Three-index conditions on a few orbitals: MgNH with Mg–N–H at 180°, (8e, 9o)

The model geometry is Cs, with these bond lengths in Å: Mg–N 1.87; N–H 1.03. Angle: H–N–Mg 112°. From there the angle Mg–N–H is set to 180°. H is the Coulomb Hamiltonian of 8 electrons in the 9 natural orbitals of a ¹A′ CASSCF/cc-pVDZ solution, with 6 inner orbitals (5 a′, 1 a″) kept full. This finite model is defined by its integrals in double precision, and its lower bounds say nothing about the continuum.

Orbitals (Cs labels; main atomic weights; outer means beyond the valence shells):
1 (a′): mainly s; N 2s 81%, H 1s 9%
2 (a′): σ(N–H); N 2p 65%, H 1s 30%
3 (a″): N 2pπ
4 (a′): on Mg; Mg 3s 75%, Mg 3p 21%
5 (a′): N 2pπ
6 (a″): partly outer N p
7 (a′): σ*(N–H); H 1s 54%, N 2p 28%
8 (a′): σ*(Mg–N); Mg 3p 45%, Mg 3s 10%, non-valence 34%
9 (a′): outer N p

The determinant Φ with occupations |220220000⟩ lies at −254.3224 hartree. E is H's lowest singlet eigenvalue, in millihartree (mEh) from there, and −E will be called the correlation energy. On which orbitals must T1 and T2′ be imposed to mend the DQG lower bound?

Energy bounds are rounded outwards (lower ones down, upper ones up). The gaps and percentages that follow come from the printed numbers.

⟨H⟩ is linear in the one- and two-electron density matrices (the moments), so its minimum under conditions that every state obeys is a lower bound, here certified in interval arithmetic. The minimizing moments are called the optimum. With annihilators a, occupations n = a†a and their total N, ⟨B†B⟩ ≥ 0 for any linear combination B of monomials aa (D), a†a† (Q) or a†a (G). For aaa (T1) or a†aa (T2), the three-electron terms cancel in ⟨B†B + BB†⟩ ≥ 0. T2′ is ⟨B†B + CC†⟩ ≥ 0, where C is of type a†aa and B adds single annihilators to it. The moments are spin-invariant, and obey the sum rules ⟨X(N − 8)⟩ = ⟨XS_z⟩ = 0 for X = 1 or a†a.

Full CI (2,744 ¹A′ functions) gives a state Ψ with the leading weights |222110000⟩ 0.957, |202110200⟩ 0.0060, |220112000⟩ 0.0059, |121111010⟩ 0.0048, |211111100⟩ 0.0044, |221101001⟩ 0.0040 and occupations 1.982, 1.974, 1.970, 1.000, 0.991, 0.030, 0.026, 0.018, 0.010. Φ has little weight in it, so the correlation energy here includes a change of configuration. Another singlet lies only about 6.7 mEh higher, so an optimum may resemble a mixture of states more than Ψ. Ψ proves E ≤ −350.561 and is numerically exact, so a lower bound's gap to that is its own slack. DQG gives E ≥ −376.1 in 2.3 s, a gap of 25.539 mEh, or 7.3% of the correlation energy.

Restricted to k orbitals, T1 and T2′ are matrices with one row for each operator, or k(2k² − k + 1) spin-adapted rows. The DQG optimum, with (uncertified) occupations 1.973, 1.966, 1.672, 1.005, 1.277, 0.032, 0.031, 0.025, 0.020, violates them by over 10⁻⁵ on 17 of the 36 pairs, 72 of the 84 triples and 125 of the 126 quadruples of orbitals. An eigenvalue is the least value of a condition's mean square over B with coefficients of norm 1. Each line below adds the conditions on one of the most violated sets to DQG, or on all sets of a size at once, as separate matrices.
orbitals | rows | lowest eigenvalue | E ≥ | DQG gap closed
{1,4} | 14 | −0.0050 | −375.9 | 0.8%
{4,8} | 14 | −0.0045 | −376.0 | 0.4%
{3,4,5} | 48 | −0.0087 | −375.8 | 1.2%
{2,4,7} | 48 | −0.0072 | −375.8 | 1.2%
{1,4,7} | 48 | −0.0061 | −375.8 | 1.2%
{3,4,5,7} | 116 | −0.0092 | −375.7 | 1.6%
{1,2,4,7} | 116 | −0.0092 | −374.8 | 5.1%
{1,3,4,5} | 116 | −0.0090 | −375.7 | 1.6%
{3,4,5,8} | 116 | −0.0088 | −375.8 | 1.2%
all pairs | 504 | – | −375.8 | 1.2%
all triples | 4032 | – | −374.8 | 5.1%

Now grow the best of those quadruples, 1 [mainly s], 2 [σ(N–H)], 4 [on Mg] and 7 [σ*(N–H)], by adding each time the orbital that exposes the lowest eigenvalue. The DQG optimum violates T1 on the set. Take B₁ = a₇↑a₄↑a₂↓ and B₂ = a₇↑a₄↓a₂↑ (braces are anticommutators).
rounded mean of | Ψ | DQG
{B₁†, B₁} = n₂↓n₄↑n₇↑ + (1−n₂↓)(1−n₄↑)(1−n₇↑) = 1 − n₂↓ − n₄↑ − n₇↑ + n₂↓n₄↑ + n₂↓n₇↑ + n₄↑n₇↑ | 0.0058 | 0.0057
{B₂†, B₂} = n₂↑n₄↓n₇↑ + (1−n₂↑)(1−n₄↓)(1−n₇↑) | 0.0022 | −0.0001
{B₁†, B₂} = [n₇↑ + (1−n₇↑)]a†₂↓a†₄↑a₄↓a₂↑ = a†₂↓a†₄↑a₄↓a₂↑ | −0.0005 | 0.0027
The last column's −0.0001 for B₂ is already impossible, and the cross term makes it worse. For B = B₁ − 2B₂, ⟨B†B + BB†⟩ = 0.0057 − 4×0.0001 − 4×0.0027 = −0.0055, against 0.0166 in Ψ.
The DQG optimum violates T2′ on the set. For B = a†₁↓a₄↓a₄↑, {B†, B} = (1−n₁↓)n₄↑n₄↓ + n₁↓(1−n₄↑)(1−n₄↓) = n₁↓ − n₁↓n₄↑ − n₁↓n₄↓ + n₄↑n₄↓ has the mean 0.001 in Ψ, but −0.004 in that optimum. With 116 rows on {1,2,4,7} (0.9 s), E ≥ −374.8: 5.1% of the DQG gap is closed.

Adding orbital 3, 5, 6, 8 or 9 would expose an eigenvalue of −0.0031, −0.0042, −0.0047, −0.0072 or −0.0029, so 8 [σ*(Mg–N)] is next. The previous optimum violates T1 on the enlarged set. Take B₁ = a₈↑a₂↑a₁↓ and B₂ = a₇↑a₂↓a₂↑.
rounded mean of | Ψ | optimum
{B₁†, B₁} = n₁↓n₂↑n₈↑ + (1−n₁↓)(1−n₂↑)(1−n₈↑) = 1 − n₁↓ − n₂↑ − n₈↑ + n₁↓n₂↑ + n₁↓n₈↑ + n₂↑n₈↑ | 0.0060 | 0.0049
{B₂†, B₂} = n₂↑n₂↓n₇↑ + (1−n₂↑)(1−n₂↓)(1−n₇↑) | 0.0014 | 0.0011
{B₁†, B₂} = −[n₂↑ + (1−n₂↑)]a†₁↓a†₈↑a₇↑a₂↓ = −a†₁↓a†₈↑a₇↑a₂↓ | 0.0011 | 0.0030
In the last column the cross term's size exceeds the Cauchy–Schwarz limit √(0.0049×0.0011) = 0.0023. For B = B₁ − 2B₂, ⟨B†B + BB†⟩ = 0.0049 + 4×0.0011 − 4×0.0030 = −0.0027, against 0.0072 in Ψ.
The previous optimum violates T2′ on the enlarged set. Take B₁ = a†₈↓a₂↑a₁↑ and B₂ = a†₁↓a₈↑a₁↑.
rounded mean of | Ψ | optimum
{B₁†, B₁} = n₁↑n₂↑(1−n₈↓) + (1−n₁↑)(1−n₂↑)n₈↓ = n₈↓ + n₁↑n₂↑ − n₁↑n₈↓ − n₂↑n₈↓ | 0.9740 | 0.9755
{B₂†, B₂} = n₁↑(1−n₁↓)n₈↑ + (1−n₁↑)n₁↓(1−n₈↑) | 0.0033 | −0.0002
{B₁†, B₂} = [n₁↑ + (1−n₁↑)]a†₁↓a†₂↑a₈↓a₈↑ = a†₁↓a†₂↑a₈↓a₈↑ | 0.0180 | 0.0328
The last column's −0.0002 for B₂ is already impossible, and the cross term makes it worse. For B = B₁ − 18B₂, ⟨B†B + BB†⟩ = 0.9755 − 324×0.0002 − 36×0.0328 = −0.2701, against 1.3952 in Ψ. With 230 rows on {1,2,4,7,8} (1.1 s), E ≥ −371.4: 18% of the DQG gap is closed.

Adding orbital 3, 5, 6 or 9 would expose an eigenvalue of −0.0034, −0.0030, −0.0036 or −0.0032, so 6 [partly outer N p] is next. The previous optimum violates T1 on the enlarged set. For B = a₆↑a₄↓a₄↑, {B†, B} = n₄↑n₄↓n₆↑ + (1−n₄↑)(1−n₄↓)(1−n₆↑) = 1 − n₄↑ − n₄↓ − n₆↑ + n₄↑n₄↓ + n₄↑n₆↑ + n₄↓n₆↑ has the mean 0.0005 in Ψ, but −0.0005 in that optimum.
The previous optimum violates T2′ on the enlarged set. Take B₁ = a†₁↓a₈↑a₂↑, B₂ = a†₆↓a₈↑a₆↑, B₃ = a†₇↓a₈↑a₇↑ and B₄ = a†₁↓a₈↑a₁↑.
rounded mean of | Ψ | optimum
{B₁†, B₁} = (1−n₁↓)n₂↑n₈↑ + n₁↓(1−n₂↑)(1−n₈↑) = n₁↓ − n₁↓n₂↑ − n₁↓n₈↑ + n₂↑n₈↑ | 0.01228 | 0.01464
{B₂†, B₂} = n₆↑(1−n₆↓)n₈↑ + (1−n₆↑)n₆↓(1−n₈↑) | 0.00625 | 0.00478
{B₃†, B₃} = n₇↑(1−n₇↓)n₈↑ + (1−n₇↑)n₇↓(1−n₈↑) | 0.00484 | 0.00420
{B₄†, B₄} = n₁↑(1−n₁↓)n₈↑ + (1−n₁↑)n₁↓(1−n₈↑) | 0.00329 | 0.00206
{B₁†, B₂} = [n₈↑ + (1−n₈↑)]a†₂↑a†₆↓a₆↑a₁↓ = a†₂↑a†₆↓a₆↑a₁↓ | 0.00016 | 0.00038
{B₁†, B₃} = [n₈↑ + (1−n₈↑)]a†₂↑a†₇↓a₇↑a₁↓ = a†₂↑a†₇↓a₇↑a₁↓ | 0.00022 | 0.00022
{B₁†, B₄} = [(1−n₁↓)n₈↑ − n₁↓(1−n₈↑)]a†₂↑a₁↑ = −(n₁↓ − n₈↑)a†₂↑a₁↑ | −0.00264 | −0.00349
{B₂†, B₃} = [n₈↑ + (1−n₈↑)]a†₆↑a†₇↓a₇↑a₆↓ = a†₆↑a†₇↓a₇↑a₆↓ | −0.00105 | −0.00173
{B₂†, B₄} = [n₈↑ + (1−n₈↑)]a†₁↓a†₆↑a₆↓a₁↑ = a†₁↓a†₆↑a₆↓a₁↑ | 0.00086 | 0.00227
{B₃†, B₄} = [n₈↑ + (1−n₈↑)]a†₁↓a†₇↑a₇↓a₁↑ = a†₁↓a†₇↑a₇↓a₁↑ | 0.00045 | 0.00076
For B = B₁ − 2B₂ − B₃ + 3B₄, the last column gives ⟨B†B + BB†⟩ = 0.01464 + 4×0.00478 + 0.00420 + 9×0.00206 − 4×0.00038 − 2×0.00022 − 6×0.00349 − 4×0.00173 − 12×0.00227 − 6×0.00076 = −0.00512, against 0.03759 in Ψ. With 402 rows on {1,2,4,6,7,8} (1.5 s), E ≥ −370.48: 22% of the DQG gap is closed.

Adding orbital 3, 5 or 9 would expose an eigenvalue of −0.0065, −0.0032 or −0.0041, so 3 [N 2pπ] is next. With 644 rows on {1,2,3,4,6,7,8} (2.6 s), E ≥ −365.98: 40% of the DQG gap is closed.

Adding orbital 5 or 9 would expose an eigenvalue of −0.0040 or −0.0033, so 5 [N 2pπ] is next. With 968 rows on {1,2,3,4,5,6,7,8} (7.7 s), E ≥ −363.91: 48% of the DQG gap is closed.

Orbital 9 [outer N p] comes last. With 1,386 rows on {1,2,3,4,5,6,7,8,9} (46 s), E ≥ −351.397: 97% of the DQG gap is closed, and 0.836 mEh (0.24% of the correlation energy) is left.